Nine impenetrable particles of unequal masses

Point particles of masses 1, 2, 3, 2, 2, 4, 6, 3 and 6 keep that order in a hard box of length 1. H = −Σ(1/mᵢ)∂ᵢ², and ψ vanishes at every contact, so this is a billiard in a 9-simplex. Bound its ground energy E, in units of π².

Bounds are rounded outwards (lower ones down, upper ones up). Percentages come from the printed bounds.

Equal masses m are free fermions with E = 285/m, and adding mass lowers E, so 95/2 ≤ E ≤ 285.

Let s₀, …, s₉ be the gaps. Their product φ is positive, and its local energy Hφ/φ, whose minimum is a lower bound (Barta), is 2/(s₀s₁) + 1/(s₁s₂) + 2/(3s₂s₃) + 1/(s₃s₄) + 1/(s₄s₅) + 1/(2s₅s₆) + 1/(3s₆s₇) + 2/(3s₇s₈) + 1/(3s₈s₉). Apply AM–GM with the weights (8, 4, 4, 5, 5, 4, 3, 4, 4)/41. The resulting monomial is least at s = (8, 12, 8, 9, 10, 9, 7, 7, 8, 4)/82, so π²E ≥ 8×41³/(4⁴·7¹⁴·8³⁶·9¹⁸·10²⁰·12²⁰·16⁴·18³·24⁴)^(1/41), or E ≥ 67.56.

Dropping the kinetic energy of every (k + 1)-th particle turns it into a wall that may stand anywhere. A block between walls costs e/length², and by Hölder the blocks together cost at least (Σ∛e)³. Unequal blocks are triangles and tetrahedra, certified by finite elements. Their e and all cube roots are rounded down.

k | frozen particles | blocks' masses and e | cost
1 | 1, 3, 5, 7, 9 | (2) 1/2; (2) 1/2; (4) 1/4; (3) 1/3 | (0.793 + 0.793 + 0.629 + 0.693)³ ≥ 24.59
1 | 2, 4, 6, 8 | (1) 1; (3) 1/3; (2) 1/2; (6) 1/6; (6) 1/6 | (1 + 0.693 + 0.793 + 0.550 + 0.550)³ ≥ 46.11
2 | 1, 4, 7 | (2, 3) 2.062; (2, 4) 1.821; (3, 6) 1.214 | (1.272 + 1.221 + 1.066)³ ≥ 45.08
2 | 2, 5, 8 | (1) 1; (3, 2) 2.062; (4, 6) 1.031; (6) 1/6 | (1 + 1.272 + 1.010 + 0.550)³ ≥ 56.26
2 | 3, 6, 9 | (1, 2) 3.643; (2, 2) 5/2; (6, 3) 1.214 | (1.538 + 1.357 + 1.066)³ ≥ 62.14
3 | 1, 5, 9 | (2, 3, 2) 6.265; (4, 6, 3) 3.506 | (1.843 + 1.519)³ ≥ 38.00
3 | 2, 6 | (1) 1; (3, 2, 2) 6.125; (6, 3, 6) 2.964 | (1 + 1.829 + 1.436)³ ≥ 77.58
3 | 3, 7 | (1, 2) 3.643; (2, 2, 4) 5.629; (3, 6) 1.214 | (1.538 + 1.778 + 1.066)³ ≥ 84.14
3 | 4, 8 | (1, 2, 3) 8.116; (2, 4, 6) 4.058; (6) 1/6 | (2.009 + 1.595 + 0.550)³ ≥ 71.68

Each particle moves in k of its k + 1 rows, so E ≥ 24.59 + 46.11 ≥ 70.70, E ≥ (45.08 + 56.26 + 62.14)/2 ≥ 81.74 and E ≥ (38.00 + 77.58 + 84.14 + 71.68)/3 ≥ 90.46. From above, try Πsᵃ, with a power a for each gap.

gap | adjacent Σ1/m | a | Σ(1/m)/(2a − 1) | mean s
s₀ | 1 | 3/2 | 1/2 | 4/38 = 0.105
s₁ | 1 + 1/2 = 3/2 | 7/4 | 3/5 | 4.5/38 = 0.118
s₂ | 1/2 + 1/3 = 5/6 | 3/2 | 5/12 | 4/38 = 0.105
s₃ | 1/3 + 1/2 = 5/6 | 3/2 | 5/12 | 4/38 = 0.105
s₄ | 1/2 + 1/2 = 1 | 3/2 | 1/2 | 4/38 = 0.105
s₅ | 1/2 + 1/4 = 3/4 | 3/2 | 3/8 | 4/38 = 0.105
s₆ | 1/4 + 1/6 = 5/12 | 5/4 | 5/18 | 3.5/38 = 0.092
s₇ | 1/6 + 1/3 = 1/2 | 5/4 | 1/3 | 3.5/38 = 0.092
s₈ | 1/3 + 1/6 = 1/2 | 5/4 | 1/3 | 3.5/38 = 0.092
s₉ | 1/6 | 1 | 1/6 | 3/38 = 0.079

With Σ(2a + 1) = 38 and the fourth column's sum, Dirichlet's integral gives π²E ≤ 37×36×(1411/360)/4. A polynomial factor improves on it:

degree | terms | E ≤ | excess over 90.46 | time
0 | 1 | 132.3 | 46% | 7 ms
1 | 10 | 129.2 | 43% | 8 ms
2 | 55 | 120.2 | 33% | 10 ms
3 | 220 | 117.3 | 30% | 90 ms

So 90.46 ≤ E ≤ 117.3, where the lower bound is that of k = 3. The last trial state has the mean gaps (0.112, 0.129, 0.108, 0.107, 0.113, 0.103, 0.085, 0.089, 0.089, 0.065).